Temple's bound for an excited level of H₄³⁺ as a centred triangle

Nucleus 1 (charge 1) is at (0,0,0); nuclei 2–4 (charge 1) are at height z = 0, 4 from the z axis, at azimuths 0°, 120° and 240°. They are held fixed. An electron in ℝ³, at distances r₁, …, r₄ from them, has H = −½Δ − 1/r₁ − 1/r₂ − 1/r₃ − 1/r₄ in atomic units. We enclose the lowest level E that transforms like sin 3φ (φ is the azimuth) under D₃h, about the centroid, from a trial function's mean ⟨H⟩ and variance σ².

Bounds are rounded outwards (lower ones down, upper ones up), and gaps come from the printed numbers. Each basis's ⟨H⟩ and Eckart's numerator are rounded up, and ρ and Eckart's denominator down.

The point group D₃h makes the sites within {2–4} equivalent. The distances, which the sums use unrounded, are
site | to 1 | to 2 | to 3 | to 4 | others' charge/distance, summed
1 | 0 | 4 | 4 | 4 | 0.750
2 | 4 | 0 | 6.93 | 6.93 | 0.539

All trial functions below have E's symmetry. If ρ is at most the next level of that symmetry, then ⟨(H−E)(H−ρ)⟩ ≥ 0, so E ≥ ⟨H⟩ − σ²/(ρ − ⟨H⟩) once ⟨H⟩ < ρ. Birman–Schwinger with N Sturmian shells on each of the 4 sites and a bounded tail certifies these floors under the first three such levels:
N | lowest | second | third | time
2 | −1.13 | −0.889 | −0.889 | 10 ms
4 | −0.628 | −0.432 | −0.392 | 20 ms
6 | −0.523 | −0.336 | −0.249 | 30 ms
8 | −0.508 | −0.315 | −0.222 | 40 ms
12 | −0.504 | −0.310 | −0.220 | 0.1 s
20 | −0.5029 | −0.3090 | −0.2197 | 1.9 s
So take ρ = −0.309.

Now give each site Gaussians with exponents 0.008×2.5ʲ, j = 0–16 for p, 0–7 for d and 2–5 for f, and keep their combinations of that symmetry; the interval integrals take 3.3 s. Temple uses the Ritz vector, and Lehmann's bound is Temple's maximized over the basis, which grows in j or in angular momentum, whichever gives the smaller σ². The split is the percentage of σ² within 0.12 of a site, from 0.12 to 1.2, and beyond 1.2 (uncertified).
basis | size | ⟨H⟩ | σ² ≤ | split | Temple | Lehmann | its gap/(−E)
p, j≤4 | 5 | −0.4969 | 0.00653 | 1/55/44 | −0.532 | −0.510 | 2.6%
p, j≤6 | 7 | −0.49806 | 0.00265 | 2/15/83 | −0.5121 | −0.5042 | 1.2%
pd, j≤6 | 14 | −0.50242 | 0.000901 | 6/42/52 | −0.5071 | −0.5036 | 0.23%
pdf, j≤6 | 26 | −0.502763 | 0.000432 | 12/84/4 | −0.50500 | −0.50318 | 0.083%
pdf, j≤8 | 29 | −0.502776 | 3.72×10⁻⁵ | 57/29/14 | −0.50297 | −0.50292 | 0.029%
pdf, j≤11 | 32 | −0.5027770 | 6.67×10⁻⁶ | 10/11/79 | −0.502812 | −0.502806 | 0.0058%
pdf, j≤16 | 37 | −0.5027770 | 6.11×10⁻⁶ | 1/13/86 | −0.502809 | −0.502803 | 0.0052%
In the last row Temple's bound is 6.11×10⁻⁶/0.194 ≈ 3.1×10⁻⁵ under ⟨H⟩, and beats the Sturmian floor −0.5029.

Raising the top exponent from 2.0 to 12 divides σ² by 12 and lifts Temple's bound by 0.0020, while the unrounded ⟨H⟩ moves by 1×10⁻⁵. In the row p, j≤6, Lehmann's vector cuts Temple's error, measured from −0.5027770, 6.6-fold although only 75% of it is the wanted state; 25% is the last row's second Ritz state, at −0.309.

Leaving out some of the 37 functions moves the two unrounded bounds as follows:
left out | ⟨H⟩ rises by | Lehmann falls by
j>8 | 1.4×10⁻⁷ | 0.00011
exponents up to 0.02 | 7.2×10⁻⁶ | 5.3×10⁻⁶
d | 9.8×10⁻⁵ | 9.8×10⁻⁵
f | 0.00034 | 0.00019
those on {1} | 6.7×10⁻⁵ | 0.00012
those on {2–4} | 0.020 | 0.037

The second level's floor from N = 2, −0.889, is under E itself and can't serve as ρ. With ρ = −0.432 from N = 4, Temple's last gap would be 8.6×10⁻⁵ in place of 3.1×10⁻⁵. Lehmann's method with two levels under ρ = −0.22 gives E ≥ −0.502796. Its floor for the second level of this symmetry, with the second Ritz value, puts that level in [−0.308954, −0.308861], which is [0.19382, 0.19394] above E. By Eckart's inequality, at most (⟨H⟩ − E)/(ρ − E) ≤ 1.9×10⁻⁵/0.193 ≤ 9.9×10⁻⁵ of the last Ritz vector's squared norm lies outside the true state. Altogether −0.502796 ≤ E ≤ −0.502777.